Eight neutrons in the 0i13/2 shell with a Gaussian force: bounds on the lowest I = 13 level

Eight neutrons occupy one j = 13/2 orbit, a finite basis of 14 states, as in the simplest model of ¹⁹⁰Pb on a ¹⁸²Pb core. In MeV,
H = −2 n₀ − 1.57 n₂ − 1.02 n₄ − 0.65 n₆ − 0.43 n₈ − 0.3 n₁₀ − 0.21 n₁₂,
where n_J counts the pairs of angular momentum J = 0, 2, …, 12. The pair energies come, scaled and rounded, from an attraction ∝ exp(−r²/μ²) that acts only in even partial waves, with μ = 1.5 in units of the oscillator length. Bound E, the lowest of the seven levels with total spin I = 13.

Bounds are rounded outwards (lower ones down, upper ones up), and the certificate's collected terms down. Gaps and percentages come from the printed numbers.

⟨H⟩ depends only on the mean n_J ≥ 0, so minimizing it under any conditions that every state obeys bounds E from below. There are 8·7/2 = 28 pairs, so E ≥ 28·(−2) = −56. Written as a sum over pairs, I² fixes X = 6 n₂ + 20 n₄ + 42 n₆ + 72 n₈ + 110 n₁₀ + 156 n₁₂ at I(I + 1) + 8·6·j(j + 1) = 182 + 2340 = 2522. These sum rules give −27.07, at n₀ = 71/6 and n₁₂ = 97/6.

The square of the rank-k multipole operator (k = 2, …, 13) can't be negative. Recoupled into pairs, it is G_k = 8 + 2 Σ R_k(J) n_J ≥ 0, with R_k(J) = −14{13/2 13/2 J; 13/2 13/2 k} (a 6j symbol). The six holes form pairs too. In a channel of w = 2J + 1 states, reordering the operators counts h_J = n_J + w(1 − 2·8/14) ≥ 0 of them, so n₀ ≥ 1/7, n₂ ≥ 5/7, n₄ ≥ 9/7, n₆ ≥ 13/7, n₈ ≥ 17/7, n₁₀ ≥ 3 and n₁₂ ≥ 25/7. With v particles unpaired (the seniority), the quasi-spin Casimir gives n₀ = (8 − v)(8 − v)/28. The levels divide into 2 with v = 4 and 5 with v = 6, so n₀ ≤ 4/7.

Of these 20 inequalities the minimum violates twelve. Each step imposes the violated one that raises the bound most. Only the closest runners-up are named, and bounds come from the unrounded minima.
1. G₃ = 8 − (48620 n₀ + 31603 n₂ + 2105 n₄ − 19994 n₆ − 16654 n₈ + 10725 n₁₀ + 17303 n₁₂)/24310 is −27.2 there. Imposing G₃ ≥ 0 gives E ≥ −17.54, at n₀ ≈ 3.812, n₆ ≈ 10.976 and n₁₂ ≈ 13.211. In its place, G₁₃ (which was −16) would give −17.86, G₅ (which was −29) would give −20.23 and n₀ ≤ 4/7 would give −22.84.
2. G₅ = 8 − (184756 n₀ + 39083 n₂ − 81415 n₄ − 2886 n₆ + 64614 n₈ − 60159 n₁₀ + 73931 n₁₂)/92378 is −9.85 there. Imposing G₅ ≥ 0 gives E ≥ −16.65, at n₀ ≈ 1.51, n₄ ≈ 6.48, n₆ ≈ 6.40 and n₁₂ ≈ 13.61. In its place, n₁₀ ≥ 3 would give −16.91, n₀ ≤ 4/7 would give −16.98 and G₁₁ (which was −8.7) would give −17.06.
3. G₄ = 8 + (7956 n₀ + 3519 n₂ − 2263 n₄ − 3006 n₆ + 1494 n₈ + 2349 n₁₀ − 3861 n₁₂)/3978 is −10.7 there. Imposing G₄ ≥ 0 gives E ≥ −16.16, at n₀ ≈ 2.71, n₄ ≈ 1.50, n₆ ≈ 8.45, n₁₀ ≈ 5.59 and n₁₂ ≈ 9.76. In its place, n₁₀ ≥ 3 would give −16.39.
4. Imposing n₀ ≤ 4/7 gives E ≥ −16.02, at n₀ = 4/7, n₂ ≈ 3.67, n₆ ≈ 7.86, n₈ ≈ 1.03, n₁₀ ≈ 4.87 and n₁₂ ≈ 10.00. In its place, G₇ (which was −8.2) would give −16.07.
5. Imposing n₈ ≥ 17/7 gives E ≥ −16.00, at n₀ = 4/7, n₂ ≈ 3.137, n₄ ≈ 1.663, n₆ ≈ 5.838, n₈ = 17/7, n₁₀ ≈ 4.143 and n₁₂ ≈ 10.219. In its place, n₄ ≥ 9/7 would give −16.00.
Now all 20 hold. For a certificate, subtract the conditions with rounded multipliers, collect terms, and give all 28 pairs the lowest coefficient:
H ≥ H − 0.3024 G₃ − 0.1041 G₅ − 0.05208 G₄ − 0.05958 (4/7 − n₀) − 0.01508 h₈ − 0.008787 (X − 2522)
≥ 18.4947 − 1.2316 n₀ − 1.2317 n₂ − 1.2317 n₄ − 1.2317 n₆ − 1.2317 n₈ − 1.2318 n₁₀ − 1.2317 n₁₂
≥ 18.4947 − 28·1.2318 ≥ −16.00.
Leaving out one group at a time, the linear program falls to −18.89 without the odd-rank G_k, to −16.11 without the even-rank G_k, to −16.06 without seniority and to −16.01 without the hole pairs.

Trial states in this sector bound E from above. One of greatest G₂, with n_J ≈ 0.20, 2.24, 2.81, 4.02, 4.49, 5.67, 8.57, gives E ≤ −14.83. The best I = 13 vector in 40 determinants (10 ms), with n_J ≈ 0.20, 2.25, 2.84, 3.94, 4.48, 5.76, 8.52, gives E ≤ −14.84. The best vector's excess of 1.16 MeV over −16.00 comes from the certificate's terms (multiplier times value in the unrounded state), led by 0.3024·2.13 for G₃ (56%), 0.1041·3.07 for G₅ (28%), 0.05208·2.61 for G₄ (12%) and 0.01508·2.05 for h₈ (3%).

For O of the form a†a†a† (T1) or a†a†a (T2), the three-body terms of O†O + OO† ≥ 0 cancel, which leaves 34 matrix conditions on the n_J, of size ≤ 7. Step 5 violates 19, above all T2 at rank 7/2. That one implies −62 n₀ + 3 n₂ + 62 n₄ + 11 n₆ − 3 n₈ + 120 n₁₀ − 89 n₁₂ ≥ 0, where step 5 has −278, and this cut alone gives −15.70. With all 34, a minimum (uncertified) has n_J ≈ 0.57, 2.36, 2.76, 3.60, 4.25, 5.63, 8.82.
conditions | E ≥ | gap | time
sum rules | −27.07 | 683% | <1 ms
linear program | −16.00 | 65% | 1 ms
+ T1 | −15.81 | 54% | 20 ms
+ T2 | −15.39 | 31% | 30 ms
Gaps to the upper bound are shares of the 1.79 MeV spread of the pair energies. So −15.39 ≤ E ≤ −14.84 MeV, with the lower bound from the T2 row, whose own certificate isn't printed.

Adding ⟨H⟩ ≤ −14.84 and extremizing each n_J encloses its mean in the true lowest state.
J | linear program | + T1, T2
0 | 0.14 to 0.58 | 0.14 to 0.58
2 | 0.71 to 4.02 | 0.98 to 3.01
4 | 1.28 to 6.56 | 1.39 to 4.67
6 | 1.85 to 7.23 | 2.50 to 5.82
8 | 2.42 to 7.75 | 3.39 to 6.17
10 | 3.00 to 10.16 | 5.00 to 8.20
12 | 5.77 to 10.57 | 6.85 to 9.03